Consistent marginals for the spin-1 Ising bond-alternating chain with rhombic anisotropy and a field along z

Each cell n ∈ ℤ has spins aₙ and bₙ of length 1 (ħ = 1), and

H = Σₙ [aˣₙbˣₙ + 0.5 bˣₙaˣₙ₊₁ − [(aˣₙ)² − (aʸₙ)²] − [(bˣₙ)² − (bʸₙ)²] − 0.5 (aᶻₙ + bᶻₙ)].

Bound the ground-state energy per cell, e, by requiring a cluster's density matrix to look translation invariant.

Gaps and percentages come from the printed, rounded numbers, unless stated otherwise.

On the consecutive sites a₁, b₁, a₂, b₂ (written a₁…b₂), sharing each term equally among its copies gives

K = (1/2) (aˣ₁bˣ₁ + aˣ₂bˣ₂ + bˣ₁aˣ₂) − (1/2) [(aˣ₁)² − (aʸ₁)² + (aˣ₂)² − (aʸ₂)² + (bˣ₁)² − (bʸ₁)² + (bˣ₂)² − (bʸ₂)²] − (1/4) (aᶻ₁ + aᶻ₂ + bᶻ₁ + bᶻ₂),

whose translates add up to H. The sectors of K begin at −2.8453 for even parity of the number of steps down from all spins up and −2.774 for odd. So e ≥ −2.8453 (bounds are verified and rounded outwards). Averaged over translations, the true state has the same reduced density matrix (marginal) on a₁b₁ and a₂b₂, and minimizing ⟨K⟩ under that condition raises the bound to −2.8198. To see what matters, each row below requires one more operator to have the same mean on all its copies in the cluster. Each was picked for its gain and simplicity, from up to 13 tried at that step. Any last rows that gained almost nothing are left out.

operator | copies' means in the previous optimal density matrix | e ≥ | part of the full gain so far | lost if only this row is dropped (from unrounded values)
(aᶻₙ)² | 0.81, 0.72 | −2.83601 | 36% | 92%
aˣₙbˣₙ | −0.81, −0.70 | −2.8223 | 90% | 61%
aᶻₙ | 0.31, 0.22 | −2.8202 | 98% | 8%

The multipliers of these conditions add terms that cancel between translates. Rounded, they give the certificate

K′ = 0.2 aˣ₁bˣ₁ + 0.8 aˣ₂bˣ₂ + 0.5 bˣ₁aˣ₂ − 0.5 [(aˣ₁)² − (aʸ₁)²] − 0.5 [(aˣ₂)² − (aʸ₂)²] − 0.5 [(bˣ₁)² − (bʸ₁)²] − 0.5 [(bˣ₂)² − (bʸ₂)²] − 0.2 aᶻ₁ − 0.3 aᶻ₂ − 0.25 bᶻ₁ − 0.25 bᶻ₂ + 0.5 (aᶻ₁)² − 0.5 (aᶻ₂)².

The sectors of K′ begin at −2.8202 for even parity and −2.803 for odd. So e ≥ −2.8202. The full −2.8198 uses all the conditions, in a separate certificate.

On a₁…a₃, equal shares give −2.8352, and equal marginals on a₁b₁a₂ and a₂b₂a₃ give −2.8052.

operator | copies' means in the previous optimal density matrix | e ≥ | part of the full gain so far | lost if only this row is dropped (from unrounded values)
(aᶻₙ)² | 0.77, 0.71, 0.86 | −2.8153 | 66% | 16%
bˣₙaˣₙ₊₁ | −0.691, −0.768 | −2.8119 | 78% | 22%
(bᶻₙ)²(aᶻₙ₊₁)² | 0.564, 0.606 | −2.8080 | 91% | 2%
aᶻₙ | 0.25, 0.21, 0.31 | −2.8064 | 96% | 6%
aˣₙbˣₙ | −0.792, −0.782 | −2.8060 | 97% | 1%

Rounded, the multipliers of these conditions give

K″ = 0.42 aˣ₁bˣ₁ + 0.58 aˣ₂bˣ₂ + 0.4 bˣ₁aˣ₂ + 0.1 bˣ₂aˣ₃ − 0.34 [(aˣ₁)² − (aʸ₁)²] − 0.32 [(aˣ₂)² − (aʸ₂)²] − 0.34 [(aˣ₃)² − (aʸ₃)²] − 0.5 [(bˣ₁)² − (bʸ₁)²] − 0.5 [(bˣ₂)² − (bʸ₂)²] − 0.16 aᶻ₁ − 0.22 aᶻ₂ − 0.12 aᶻ₃ − 0.25 bᶻ₁ − 0.25 bᶻ₂ + 0.08 (aᶻ₁)² − 0.34 (aᶻ₂)² + 0.26 (aᶻ₃)² − 0.1 (bᶻ₁)²(aᶻ₂)² + 0.1 (bᶻ₂)²(aᶻ₃)².

The sectors of K″ begin at −2.8065 for even parity and −2.802 for odd. So e ≥ −2.8065. The last row's −2.8060 uses the multipliers before rounding, and the full −2.8052 uses all the conditions, in separate certificates.

Matrix-product states of bond dimension χ give e ≤ −2.791 (χ = 2 to 32). The best product state found has −2.7779, so the correlation energy is about 0.0131. The table's three lower bounds impose no condition, equal means for the terms of H, and equal marginals. The gap from the third to −2.791 is given relative to the correlation energy.

best cluster tried of each length | states | no condition | terms of H | marginals | gap | time
a₁b₁a₂ | 27 | −2.866 | −2.851 | −2.851 | 458% | 0.3 s
a₁…b₂ | 81 | −2.8453 | −2.820 | −2.8198 | 220% | 0.06 s
a₁…a₃ | 243 | −2.8352 | −2.806 | −2.8052 | 108% | 0.4 s

Hence −2.8052 ≤ e ≤ −2.791. The lower bound comes from the marginals on a₁…a₃, by a separate certificate that is not printed. On a₁…a₃, operators outside H close 5% of the gap left at −2.806.

uncertified mean | optimum on 4 spins | on 5 | trial state
aˣₙbˣₙ | −0.782 | −0.787 | −0.813
bˣₙaˣₙ₊₁ | −0.737 | −0.751 | −0.779
(aˣₙ)² − (aʸₙ)² | 0.707 | 0.698 | 0.675
(bˣₙ)² − (bʸₙ)² | 0.707 | 0.694 | 0.675
aᶻₙ | 0.256 | 0.251 | 0.238
bᶻₙ | 0.256 | 0.250 | 0.238
(aᶻₙ)² | 0.752 | 0.742 | 0.716

The optimum has entropy under 0.01 bits on a₁…b₂ but 0.82 on a₁b₁, a drop that no translation-invariant state can have. On a₁…a₃ the drop is 0.61 bits.

With coefficient g on O = aᶻₙ + bᶻₙ, equal marginals within a₁…a₃ and freshly optimized trial states with χ ≤ 16 give:

g | e ≥ | e ≤ | product state | gap | ⟨O⟩ at the optimum | in the trial state
−0.25 | −2.7124 | −2.7032 | −2.6945 | 106% | 0.244 | 0.234
−0.5 | −2.8052 | −2.791 | −2.7779 | 108% | 0.501 | 0.476
−0.75 | −2.965 | −2.943 | −2.917 | 85% | 0.775 | 0.746
−1 | −3.193 | −3.173 | −3.113 | 33% | 1.051 | 1.081
−1.5 | −3.8322 | −3.8254 | −3.6763 | 4.6% | 1.467 | 1.483